Order of two Bloch levels at R in a tetragonal lattice with space group P4₂22

A particle in the infinite continuum has H = −∇² + V, with

V = −0.2 C₁ + 0.2 C₂ − 0.2 C₃
C₁ = cos x + cos y
C₂ = sin x sin y sin z
C₃ = cos 2x cos y cos z − cos x cos 2y cos z

The coordinates are the phases bᵢ·r of the cell's reciprocal basis, so ∇² = ∂x² + ∂y² + 1.5∂z², with energies in units of ħ²b₁²/2m. Reciprocal vectors G = (h, j, l) have integer entries, and |G|² = h² + j² + 1.5l².

At Bloch vector k = (1/2, 0, 1/2), sector A is even under (x, y, z) → (−x, −y, z), and odd under (−x, y, −z). Sector B is even under (−x, y, −z), and odd under (−x, −y, z). Bound their lowest levels, E_A and E_B, and Δ = E_B − E_A.

Bounds are rounded outwards (lower ones down, upper ones up), and each term in a sum's upper bound is rounded up. Percentages and bounds on Δ come from the printed numbers.

Term by term V ≥ −(0.2×2 + 0.2×1 + 0.2×2) = −1, and subdividing the cell proves V ≥ v = −0.501.

Sector A has symmetrized waves of kinetic energy 0.625, 1.625, 1.625, …, of which 15 are needed.

function | kinetic energy t | mean square
f₁ = cos(x/2) sin(z/2) | 0.625 | 1/4
f₂ = sin(x/2) sin y cos(z/2) | 1.625 | 1/8
f₃ = cos(x/2) cos y sin(z/2) | 1.625 | 1/8
f₄ = cos(3x/2) sin(z/2) | 2.625 | 1/4
f₅ = sin(3x/2) sin y cos(z/2) | 3.625 | 1/8
f₆ = cos(3x/2) cos y sin(z/2) | 3.625 | 1/8
f₇ = cos(x/2) cos 2y sin(z/2) | 4.625 | 1/8
f₈ = sin(x/2) sin y cos(3z/2) | 4.625 | 1/8
f₉ = cos(3x/2) cos 2y sin(z/2) | 6.625 | 1/8
f₁₀ = sin(3x/2) sin y cos(3z/2) | 6.625 | 1/8
f₁₁ = cos(3x/2) cos y sin(3z/2) | 6.625 | 1/8
f₁₂ = cos(5x/2) cos y sin(z/2) | 7.625 | 1/8
f₁₃ = cos(x/2) cos 2y sin(3z/2) | 7.625 | 1/8
f₁₄ = cos(3x/2) cos 2y sin(3z/2) | 9.625 | 1/8
f₁₅ = cos(5x/2) cos y sin(3z/2) | 10.625 | 1/8

C₁f₁ = (1/2) f₁ + f₃ + (1/2) f₄
C₂f₁ = (1/4) f₂ + (1/4) f₅ − (1/4) f₈ − (1/4) f₁₀
C₃f₁ = −(1/4) f₆ + (1/4) f₇ + (1/4) f₉ + (1/4) f₁₁ − (1/4) f₁₂ − (1/4) f₁₃ − (1/4) f₁₄ + (1/4) f₁₅
Vf₁ = −0.1 f₁ + 0.05 f₂ − 0.2 f₃ − 0.1 f₄ + 0.05 f₅ + 0.05 f₆ − 0.05 f₇ − 0.05 f₈ − 0.05 f₉ − 0.05 f₁₀ − 0.05 f₁₁ + 0.05 f₁₂ + 0.05 f₁₃ + 0.05 f₁₄ − 0.05 f₁₅

So f₁ has energy θ = 0.625 − 0.1 = 0.525, and squared couplings (after normalization) w₂ = 0.05²/2 = 0.00125, w₃ = 0.2²/2 = 0.02, w₄ = 0.1² = 0.01, w₅ = 0.05²/2 = 0.00125, w₆ = 0.05²/2 = 0.00125, w₇ = 0.05²/2 = 0.00125, w₈ = 0.05²/2 = 0.00125, w₉ = 0.05²/2 = 0.00125, w₁₀ = 0.05²/2 = 0.00125, w₁₁ = 0.05²/2 = 0.00125, w₁₂ = 0.05²/2 = 0.00125, w₁₃ = 0.05²/2 = 0.00125, w₁₄ = 0.05²/2 = 0.00125 and w₁₅ = 0.05²/2 = 0.00125. Orthogonal to f₁, H ≥ t + v ≥ 1.625 − 0.501 = 1.124. By the Schur complement, any E below 1.124 with Σ w/(t + v − E) ≤ θ − E is a lower bound. At E = 0.482 the sum is 0.02125/0.642 + 0.01/1.642 + 0.0025/2.642 + 0.0025/3.642 + 0.00375/5.642 + 0.0025/6.642 + 0.00125/8.642 + 0.00125/9.642 ≤ 0.0331 + 0.0061 + 0.0010 + 0.0007 + 0.0007 + 0.0004 + 0.0002 + 0.0002 = 0.0424, and θ − E = 0.043, so E_A ≥ 0.482. Temple's inequality, with variance Σw = 0.045 and the second level at least 1.124, gives 0.525 − 0.045/0.599 ≥ 0.449. V averages −0.125 in f₃, so f₁ + u f₃ has energy (0.525 − 0.2 u + 0.75 u²)/(1 + 0.5 u²), and u = 0.2 gives E_A ≤ 0.505.

Sector B starts at t = 0.625, 1.625, 1.625, …, of which 15 are needed.

function | t | mean square
g₁ = sin(x/2) sin(z/2) | 0.625 | 1/4
g₂ = sin(x/2) cos y sin(z/2) | 1.625 | 1/8
g₃ = cos(x/2) sin y cos(z/2) | 1.625 | 1/8
g₄ = sin(3x/2) sin(z/2) | 2.625 | 1/4
g₅ = sin(3x/2) cos y sin(z/2) | 3.625 | 1/8
g₆ = cos(3x/2) sin y cos(z/2) | 3.625 | 1/8
g₇ = sin(x/2) cos 2y sin(z/2) | 4.625 | 1/8
g₈ = cos(x/2) sin y cos(3z/2) | 4.625 | 1/8
g₉ = sin(3x/2) cos 2y sin(z/2) | 6.625 | 1/8
g₁₀ = sin(3x/2) cos y sin(3z/2) | 6.625 | 1/8
g₁₁ = cos(3x/2) sin y cos(3z/2) | 6.625 | 1/8
g₁₂ = sin(5x/2) cos y sin(z/2) | 7.625 | 1/8
g₁₃ = sin(x/2) cos 2y sin(3z/2) | 7.625 | 1/8
g₁₄ = sin(3x/2) cos 2y sin(3z/2) | 9.625 | 1/8
g₁₅ = sin(5x/2) cos y sin(3z/2) | 10.625 | 1/8

C₁g₁ = −(1/2) g₁ + g₂ + (1/2) g₄
C₂g₁ = (1/4) g₃ − (1/4) g₆ − (1/4) g₈ + (1/4) g₁₁
C₃g₁ = (1/4) g₅ − (1/4) g₇ + (1/4) g₉ − (1/4) g₁₀ − (1/4) g₁₂ + (1/4) g₁₃ − (1/4) g₁₄ + (1/4) g₁₅
Vg₁ = 0.1 g₁ − 0.2 g₂ + 0.05 g₃ − 0.1 g₄ − 0.05 g₅ − 0.05 g₆ + 0.05 g₇ − 0.05 g₈ − 0.05 g₉ + 0.05 g₁₀ + 0.05 g₁₁ + 0.05 g₁₂ − 0.05 g₁₃ + 0.05 g₁₄ − 0.05 g₁₅

Here θ = 0.625 + 0.1 = 0.725, and w₂ = 0.2²/2 = 0.02, w₃ = 0.05²/2 = 0.00125, w₄ = 0.1² = 0.01, w₅ = 0.05²/2 = 0.00125, w₆ = 0.05²/2 = 0.00125, w₇ = 0.05²/2 = 0.00125, w₈ = 0.05²/2 = 0.00125, w₉ = 0.05²/2 = 0.00125, w₁₀ = 0.05²/2 = 0.00125, w₁₁ = 0.05²/2 = 0.00125, w₁₂ = 0.05²/2 = 0.00125, w₁₃ = 0.05²/2 = 0.00125, w₁₄ = 0.05²/2 = 0.00125 and w₁₅ = 0.05²/2 = 0.00125. E must stay below 1.625 − 0.501 = 1.124. At E = 0.668 the sum is 0.02125/0.456 + 0.01/1.456 + 0.0025/2.456 + 0.0025/3.456 + 0.00375/5.456 + 0.0025/6.456 + 0.00125/8.456 + 0.00125/9.456 ≤ 0.0467 + 0.0069 + 0.0011 + 0.0008 + 0.0007 + 0.0004 + 0.0002 + 0.0002 = 0.0570, and θ − E = 0.057, so E_B ≥ 0.668. Temple's inequality, with variance Σw = 0.045, gives 0.725 − 0.045/0.399 ≥ 0.612. V averages 0.125 in g₂, so g₁ + u g₂ has energy (0.725 − 0.2 u + 0.875 u²)/(1 + 0.5 u²), and u = 0.19 gives E_B ≤ 0.706.

So far 0.163 ≤ Δ ≤ 0.224, which already puts A lower. Now let P project on a sector's n functions of least kinetic energy, listed above or not. Ritz's upper bound ignores the rest. Schur's lower bound keeps the couplings to them, but lowers V to −0.501 among them. Aronszajn's lowers W = V + 0.501 ≥ 0 to WP(PWP)⁻¹PW, and also bounds the second level, which Temple's inequality needs.

sector | n | Ritz (upper) | Schur | Aronszajn | Temple | (upper − best lower)/splitting | time
A | 1 | 0.525 | 0.482 | 0.486 | 0.449 | 20% | 5 ms
A | 3 | 0.5040 | 0.4957 | 0.4958 | 0.4817 | 4.1% | 5 ms
A | 7 | 0.4994 | 0.4971 | 0.4971 | 0.4875 | 1.2% | 5 ms
A | 17 | 0.49790 | 0.49723 | 0.49723 | 0.49288 | 0.34% | 7 ms
A | 41 | 0.4972672 | 0.4972647 | 0.4972647 | 0.4972346 | 0.0013% | 11 ms
B | 1 | 0.725 | 0.668 | 0.672 | 0.612 | 27% | 4 ms
B | 3 | 0.705 | 0.693 | 0.693 | 0.671 | 6.1% | 5 ms
B | 7 | 0.6971 | 0.6950 | 0.6950 | 0.6831 | 1.1% | 5 ms
B | 17 | 0.69587 | 0.69522 | 0.69522 | 0.68969 | 0.33% | 6 ms
B | 41 | 0.6952714 | 0.6952683 | 0.6952684 | 0.6952193 | 0.0015% | 11 ms

Hence 0.1980012 ≤ Δ ≤ 0.1980067, and A is lower.

First-order perturbation theory gives Δ = 0.2. Second order gives 0.525 − 0.02125/1 − 0.01/2 − 0.0025/3 − 0.0025/4 − 0.00375/6 − 0.0025/7 − 0.00125/9 − 0.00125/10 ≈ 0.496046 for A, which is provably too low, by about 0.62% of |Δ|. For B it gives 0.725 − 0.02125/1 − 0.01/2 − 0.0025/3 − 0.0025/4 − 0.00375/6 − 0.0025/7 − 0.00125/9 − 0.00125/10 ≈ 0.696046, which is provably too high, by about 0.39% of |Δ|.

Against E_B ≈ 0.695268 (from a more precise calculation), at n = 7 the Ritz value, 0.697031, is 0.001763 too high and the Schur bound, 0.695078, is 0.000190 too low. The omitted part of the state has mean kinetic energy 6.4 and mean potential 0.05 (uncertified), where the bound assumes −0.501. Giving every omitted function the least of their kinetic energies, 4.625, makes the Schur bound 0.693827, which multiplies its error by 7.6. Using the floor −1 instead makes the Schur bound 0.694863, which multiplies its error by 2.1.